Building Bazley's bound for ¹A₁, ³B₂ and ¹B₂ in Li₂H₂⁶⁺ (triangle with a long tail, R = 1.25 bohr)

Two electrons move in the continuum around fixed nuclei: Li(1), Li(2) and H(1) form an equilateral triangle of side R, and H(2) is a distance 2R beyond H(1), on the line from the triangle's centre, where R = 1.25. In atomic units Ĥ = h₁ + h₂ + 1/r₁₂, with h = −∇²/2 − 3/r_Li(1) − 3/r_Li(2) − 1/r_H(1) − 1/r_H(2). Energies omit the nuclear repulsion, 2·3/1.25 + 9/1.25 + 1/2.5 + 2·3/3.637 ≈ 14.050. The point group is C2v, with Li(1) at (0, 0.63, −0.58), Li(2) at (0, −0.63, −0.58), H(1) at (0, 0, 0.50) and H(2) at (0, 0, 3.00). In each of the sectors ¹A₁ (totally symmetric), ³B₂ (transforming like y) and ¹B₂, the levels are E₀ ≤ E₁ ≤ …, with each multiplet counted once. Which configurations carry the lower bound on E₀?

Bounds are rounded outwards (lower ones down, upper ones up). Gaps and percentages come from the printed numbers.

The states of h below −1.53 are counted by the eigenvalues above 1 of its Birman–Schwinger kernel. Expanding that in 2024 Sturmians, with a bound on the rest, shows that eigenvalue number 29 is at most 0.97, so there are only 28: 12×a₁ + 7×b₂ + 6×b₁ + 3×a₂. Gaussian orbitals |i⟩ approximate those, and b₁ + 3×a₁ + 2×b₂ + a₂ more, marked °, allow for correlation. Bounds on their residuals prove h ≥ Σ eᵢ|i⟩⟨i| − 1.53(1 − P), where P projects on all 35. These are the main ones used below, with their radius about the centre of charge, their mean inverse distance from each kind of centre (which shows where they sit) and their e:

orbital | √⟨r²⟩ | ⟨1/r_Li(1)⟩ | ⟨1/r_H(1)⟩ | ⟨1/r_H(2)⟩ | e
1a₁ | 0.922 | 1.88 | 0.88 | 0.28 | −8.521
1b₂ | 1.02 | 2.04 | 0.79 | 0.28 | −7.361
2a₁ | 1.05 | 0.92 | 1.55 | 0.35 | −4.803
3a₁ | 1.8 | 0.81 | 0.61 | 0.28 | −3.536
4a₁ | 1.5 | 1.00 | 0.71 | 0.27 | −3.500
2b₂ | 1.6 | 0.76 | 0.78 | 0.34 | −3.190
3b₂ | 2.1 | 0.74 | 0.51 | 0.23 | −2.876
8a₁ | 2.7 | 0.52 | 0.50 | 0.30 | −2.032
9a₁ | 3.1 | 0.46 | 0.38 | 0.33 | −1.912
7b₂ | 3.7 | 0.41 | 0.32 | 0.19 | −1.654
13a₁° | 2.1 | 1.14 | 0.64 | 0.27 | −1.006
15a₁° | 1.9 | 1.74 | 0.84 | 0.29 | −0.531
9b₂° | 2.2 | 1.45 | 0.61 | 0.25 | −0.370

Without repulsion a configuration has its bare energy, the sum of its e. A state with an electron outside P is only known to lie above −8.521 − 1.53 = −10.051, a ceiling on every bound from these orbitals. Bazley's projection restores part of the repulsion: by Cauchy–Schwarz, 1/r₁₂ is at least the operator that is (Q r₁₂ Q)⁻¹ on a set Q of configurations and 0 elsewhere, so that replacement lowers every level. A bound is set either by an eigenvalue of the matrix inside Q or by something left outside. Q starts from the lowest configuration. Each later step adds the lowest one outside if that holds the bound down, and otherwise the one that gains most at that step. The first few give a certificate: with their bare energies D on a diagonal and a rounded matrix M ≥ Q r₁₂ Q, completing squares in D + M⁻¹ − x leaves as many negative ones as there are eigenvalues below x. That is done with the exact M⁻¹ and shown rounded, without terms under 0.0005, and rounding M and x can leave it a little below the table's row for the same configurations. The conclusions use each table's last row, and not these short certificates.

¹A₁ has 15·16/2 (a₁⊗a₁) + 9·10/2 (b₂⊗b₂) + 7·8/2 (b₁⊗b₁) + 4·5/2 (a₂⊗a₂) = 203 configurations. From above, 256 correlated Gaussians give −15.7689, which leaves 1.2731 to recover from bare (1a₁)².

added to Q | its bare energy | bound set by | E₀ ≥ | recovered
(1a₁)² | −8.521 − 8.521 = −17.042 | Q's matrix | −15.995 | 82.2%
(1b₂)² | −7.361 − 7.361 = −14.722 | Q's matrix | −15.934 | 87.0%
1a₁ 3a₁ | −8.521 − 3.536 = −12.057 | Q's matrix | −15.917 | 88.4%
1a₁ 4a₁ | −8.521 − 3.500 = −12.021 | Q's matrix | −15.911 | 88.8%
1a₁ 15a₁° | −8.521 − 0.531 = −9.052 | Q's matrix | −15.905 | 89.3%
1a₁ 9a₁ | −8.521 − 1.912 = −10.433 | Q's matrix | −15.901 | 89.6%
(2a₁)² | −4.803 − 4.803 = −9.606 | Q's matrix | −15.897 | 89.9%
all 203 |  | Q's matrix | −15.836 | 94.7%

For the first three, with x = −15.92:

rows of M | rows of M⁻¹, to four decimals | diagonal of D + M⁻¹ − x
0.956  −0.314  −0.160 | 1.1811  0.3510  0.1181 | 0.0591
−0.314  1.063  −0.019 | 0.3510  1.0452  0.0459 | 2.2432
−0.160  −0.019  1.656 | 0.1181  0.0459  0.6158 | 4.4788

The quadratic form is about 4.479(v₃ + 0.026v₁ + 0.010v₂)² + 2.243(v₂ + 0.156v₁)² + 0.0014v₁². Outside Q nothing is below 1a₁ 2a₁ at −13.324, so E₀ ≥ −15.92, against the table's −15.917.

³B₂ has 15·9 (a₁⊗b₂) + 7·4 (b₁⊗a₂) = 163 configurations. From above, 256 correlated Gaussians give −15.0429, which leaves 0.8391 to recover from bare 1a₁ 1b₂.

added to Q | its bare energy | bound set by | E₀ ≥ | recovered
1a₁ 1b₂ | −8.521 − 7.361 = −15.882 | Q's matrix | −15.131 | 89.5%
1b₂ 4a₁ | −7.361 − 3.500 = −10.861 | Q's matrix | −15.110 | 92.0%
1b₂ 13a₁° | −7.361 − 1.006 = −8.367 | Q's matrix | −15.104 | 92.7%
1b₂ 8a₁ | −7.361 − 2.032 = −9.393 | Q's matrix | −15.097 | 93.6%
1a₁ 3b₂ | −8.521 − 2.876 = −11.397 | Q's matrix | −15.094 | 93.9%
1a₁ 9b₂° | −8.521 − 0.370 = −8.891 | Q's matrix | −15.091 | 94.3%
1a₁ 7b₂ | −8.521 − 1.654 = −10.175 | Q's matrix | −15.089 | 94.5%
all 163 |  | Q's matrix | −15.071 | 96.7%

For the first three, with x = −15.105:

rows of M | rows of M⁻¹, to four decimals | diagonal of D + M⁻¹ − x
1.331  −0.257  −0.112 | 0.7820  0.1330  0.0597 | 0.0050
−0.257  1.582  −0.157 | 0.1330  0.6602  0.0653 | 4.9042
−0.112  −0.157  1.816 | 0.0597  0.0653  0.5600 | 7.2980

The quadratic form is about 7.298(v₃ + 0.008v₁ + 0.009v₂)² + 4.904(v₂ + 0.027v₁)² + 0.0009v₁². Outside Q nothing is below 1b₂ 2a₁ at −12.164, so E₀ ≥ −15.105, against the table's −15.104.

¹B₂ has 15·9 (a₁⊗b₂) + 7·4 (b₁⊗a₂) = 163 configurations. From above, 256 correlated Gaussians give −14.0729, which leaves 1.8091 to recover from bare 1a₁ 1b₂.

added to Q | its bare energy | bound set by | E₀ ≥ | recovered
1a₁ 1b₂ | −8.521 − 7.361 = −15.882 | Q's matrix | −14.458 | 78.7%
1b₂ 3a₁ | −7.361 − 3.536 = −10.897 | Q's matrix | −14.443 | 79.5%
1a₁ 3b₂ | −8.521 − 2.876 = −11.397 | Q's matrix | −14.423 | 80.6%
1a₁ 9b₂° | −8.521 − 0.370 = −8.891 | Q's matrix | −14.408 | 81.5%
1b₂ 15a₁° | −7.361 − 0.531 = −7.892 | Q's matrix | −14.394 | 82.3%
1a₁ 7b₂ | −8.521 − 1.654 = −10.175 | Q's matrix | −14.381 | 83.0%
1a₁ 2b₂ | −8.521 − 3.190 = −11.711 | Q's matrix | −14.368 | 83.7%
all 163 |  | Q's matrix | −14.249 | 90.3%

For the first three, with x = −14.426:

rows of M | rows of M⁻¹, to four decimals | diagonal of D + M⁻¹ − x
0.703  −0.122  −0.128 | 1.4644  0.1205  0.1155 | 0.0084
−0.122  1.710  −0.238 | 0.1205  0.6053  0.0852 | 4.1343
−0.128  −0.238  1.872 | 0.1155  0.0852  0.5529 | 3.5819

The quadratic form is about 4.134(v₂ + 0.029v₁ + 0.021v₃)² + 3.580(v₃ + 0.032v₁)² + 0.0013v₁². Outside Q nothing is below 1b₂ 2a₁ at −12.164, so E₀ ≥ −14.426, against the table's −14.423.

Taking out of the full Q every configuration with an orbital of one symmetry lowers the bounds by:

orbitals | ¹A₁ | ³B₂ | ¹B₂
a₁ | 1.206 (to bare (1a₁)²) | 0.811 (to bare 1a₁ 1b₂) | 1.633 (to bare 1a₁ 1b₂)
b₂ | 0.075 | 0.811 (to bare 1a₁ 1b₂) | 1.633 (to bare 1a₁ 1b₂)
b₁ | 0.011 | 0.002 | 0.017
a₂ | 0.002 | 0.002 | 0.017

The full bounds took 62 s. In the vector that attains each (uncertified), the slack comes from the projected repulsion and from replacing h by e. Those two parts reach from the unrounded bound up to that vector's own true energy, and so need not add up to the gap to the Gaussians' upper bound. That gap is also given relative to the ionization energy (the ion's ground energy, from a separate trial function, less this level's upper bound: −8.513 + 15.768 = 7.255 for ¹A₁, −8.513 + 15.042 = 6.529 for ³B₂, −8.513 + 14.072 = 5.559 for ¹B₂).

sector | leading weights | true − projected repulsion | ⟨h₁ + h₂⟩ − bare | gap
¹A₁ | (1a₁)² 0.964, (1b₂)² 0.031, 1a₁ 3a₁ 0.0011 | 1.1697 − 1.1116 = 0.0581 | 0.0172 | 0.0671 (0.92%)
³B₂ | 1a₁ 1b₂ 0.998, 1b₂ 4a₁ 0.00097 | 0.8102 − 0.8009 = 0.0093 | 0.0196 | 0.0281 (0.43%)
¹B₂ | 1a₁ 1b₂ 0.987 | 1.7461 − 1.5675 = 0.1786 | 0.0226 | 0.1761 (3.2%)